Handy–Bessis bounds for a linear rotor in the potential 2 cos θ − 3 cos²θ − 25 cos⁴θ, with M = 0

A linear rigid rotor at an angle θ to a field has H = J² + V, with V = 2 cos θ − 3 cos²θ − 25 cos⁴θ, in units of its rotational constant. Its angular momentum about the field is M = 0, and J is not truncated. Bound the lowest level of this sector, E₀.

Bounds, including derived ones, are rounded outwards (lower ones down, upper ones up). Widths and widening factors come from the printed numbers, and keep two significant digits.

Let z = cos θ, with a prime for d/dz. The lowest state has no node, so μₜ = ∫zᵗψ dz are the moments of a positive measure. For a test function h, (H − E)h = R with
  R = (z² − 1)h″ + 2zh′ + (−25z⁴ − 3z² + 2z − E)h.
At E = E₀, ∫Rψ dz = 0. Taking h = zᵗ gives
  −25μₜ₊₄ − 3μₜ₊₂ + 2μₜ₊₁ + [t(t + 1) − E]μₜ − t(t − 1)μₜ₋₂ = 0
With μ₀ = 1, in terms of E, μ₁, μ₂ and μ₃,
  μ₄ = −0.04E + 0.08μ₁ − 0.12μ₂
  μ₅ = 0.08μ₁ − 0.04Eμ₁ + 0.08μ₂ − 0.12μ₃
  μ₆ = (−50 + 3E − 6μ₁ + 159μ₂ − 25Eμ₂ + 50μ₃)/625
  μ₇ = (−2E − 152μ₁ + 3Eμ₁ − 12μ₂ + 309μ₃ − 25Eμ₃)/625

Their Hankel matrix must be positive, also when weighted by 1 − z². For instance,
  μ₂μ₄ − μ₃² = −0.04Eμ₂ + 0.08μ₁μ₂ − 0.12μ₂² − μ₃² ≥ 0
Where that fails, some h has R > 0, which the integral above forbids at E₀. At E = −21,
  h = z⁴ − 0.7z² + 0.2z + 0.42
  h′ = 4z³ − 1.4z + 0.2
  h″ = 12z² − 1.4
  R = −25z⁸ + 14.5z⁶ − 3z⁵ + 32.6z⁴ − 2z³ − 31.76z² + 5.44z + 10.22
R is positive for −1 < z < 1. As h > 0 too, the local energy E + R/h exceeds E, and E₀ > −21 (Barta).
At E = −17.5,
  h = z⁸ + z⁷ − 0.3z⁶ − 0.7z⁵ + 0.3z⁴ + 0.4z³ + 0.22z² + 0.058z + 0.031
  h′ = 8z⁷ + 7z⁶ − 1.8z⁵ − 3.5z⁴ + 1.2z³ + 1.2z² + 0.44z + 0.058
  h″ = 56z⁶ + 42z⁵ − 9z⁴ − 14z³ + 3.6z² + 2.4z + 0.44
  R = −25z¹² − 25z¹¹ + 4.5z¹⁰ + 16.5z⁹ + 84.9z⁸ + 65z⁷ − 81.65z⁶ − 77.3z⁵ + 19.615z⁴ + 26.066z³ + 1.593z² − 1.207z + 0.1025
R is positive for −1 < z < 1. Also h > 0, so E₀ > −17.5.
At E = −17.1,
  h = −z⁸ + 3z⁷ + 5z⁶ + z⁵ − 2z⁴ + 0.3z³ + 0.9z² + 0.59z + 0.138
  h′ = −8z⁷ + 21z⁶ + 30z⁵ + 5z⁴ − 8z³ + 0.9z² + 1.8z + 0.59
  h″ = −56z⁶ + 126z⁵ + 150z⁴ + 20z³ − 24z² + 1.8z + 1.8
  R = 25z¹² − 75z¹¹ − 122z¹⁰ − 36z⁹ − 48.1z⁸ + 218.8z⁷ + 337z⁶ − 98.55z⁵ − 229.75z⁴ − 11.24z³ + 45.556z² + 9.745z + 0.5598
R is positive for −1 < z < 1, with minimum 0.0033 at z ≈ −0.943. Here h changes sign at z ≈ −0.352. Kept only where h < 0, so that hR < 0, the test function is a trial state of energy below E, so E₀ < −17.1.
The table has the best bounds found as more moments are used, each with an exactly checked h. Diagonalization guides the search for E. The interval's width is relative to the first excitation energy in this sector, E₁ − E₀ ≈ 3.64.

moments up to | matrix size | E₀ | width | seconds
z⁴ | 3 | [−30.1, 0.3] | 8.4 | 0.06
z⁶ | 4 | [−23.6, −3.7] | 5.5 | 0.04
z⁸ | 5 | [−19.9, −11.0] | 2.4 | 0.05
z¹⁰ | 6 | [−18.0, −13.5] | 1.2 | 0.07
z¹² | 7 | [−17.47, −17.17] | 0.082 | 0.07
z¹⁴ | 8 | [−17.356, −17.312] | 0.012 | 0.09
z¹⁶ | 9 | [−17.3367, −17.3312] | 0.0015 | 0.1
z²⁰ | 11 | [−17.333861, −17.333807] | 1.5×10⁻⁵ | 0.2
z²⁴ | 13 | [−17.33383356, −17.33383324] | 8.8×10⁻⁸ | 0.2

With moments up to z¹²: leaving out the matrix weighted by 1 − z² widens the interval to [−60.2, −15.5], by a factor of 150.

Perturbation theory about the free rotor multiplies its lowest state by 1 + h₁ + h₂ + …, with
  h₁ = −z + 3z² + 1.25z⁴
  h₂ = (−16560z + 20928z² − 9840z³ + 16224z⁴ − 3960z⁵ + 10600z⁶ + 1875z⁸)/4320
Its partial sums, of the terms as rounded, compare with the best bounds on E₀ as follows.

order | energy term | sum | (sum − nearer bound)/(E₁ − E₀)
0 and 1 | −6 | −6.00 | 3.1
2 | −436/45 ≈ −9.69 | −15.69 | 0.45
3 | ≈ −14.63 | −30.32 | −3.6
4 | ≈ −15.87 | −46.19 | −7.9
5 | ≈ −8.32 | −54.51 | −10

Let E* be the lowest level for M = 1. With test functions (1 − z²)^(1/2) h,
  R = (z² − 1)h″ + 4zh′ + (−25z⁴ − 3z² + 2z + 2 − E)h
  −25μₜ₊₄ − 3μₜ₊₂ + 2μₜ₊₁ + [(t + 1)(t + 2) − E]μₜ − t(t − 1)μₜ₋₂ = 0
  μ₄ = 0.08 − 0.04E + 0.08μ₁ − 0.12μ₂
  μ₅ = 0.24μ₁ − 0.04Eμ₁ + 0.08μ₂ − 0.12μ₃
  μ₆ = (−56 + 3E − 6μ₁ + 309μ₂ − 25Eμ₂ + 50μ₃)/625
At E = −8,
  h = z⁶ − 0.4z⁴ + 0.4z² + 0.08z + 0.1
  h′ = 6z⁵ − 1.6z³ + 0.8z + 0.08
  h″ = 30z⁴ − 4.8z² + 0.8
  R = −25z¹⁰ + 7z⁸ + 2z⁷ + 55.2z⁶ − 2.8z⁵ − 48.9z⁴ + 0.56z³ + 12.66z² + 1.32z + 0.2
R is positive for −1 < z < 1, with minimum 0.042 at z ≈ −0.693. Also h > 0, so E* > −8.
At E = −4,
  h = −z⁶ + 3z⁵ − 2.4z⁴ + z³ − z² + 0.94z − 0.3
  h′ = −6z⁵ + 15z⁴ − 9.6z³ + 3z² − 2z + 0.94
  h″ = −30z⁴ + 60z³ − 28.8z² + 6z − 2
  R = 25z¹⁰ − 75z⁹ + 63z⁸ − 36z⁷ − 21.8z⁶ + 106.7z⁵ − 39.1z⁴ − 40.82z³ + 15.58z² + 2.8z + 0.2
R is positive for −1 < z < 1, with minimum 0.093 at z ≈ −0.0719. Here h changes sign at z ≈ 0.619, so E* < −4.
Moments up to z²⁴ put E* in [−6.08157380, −6.08157326], and E* − E₀ in [11.25225944, 11.25226030].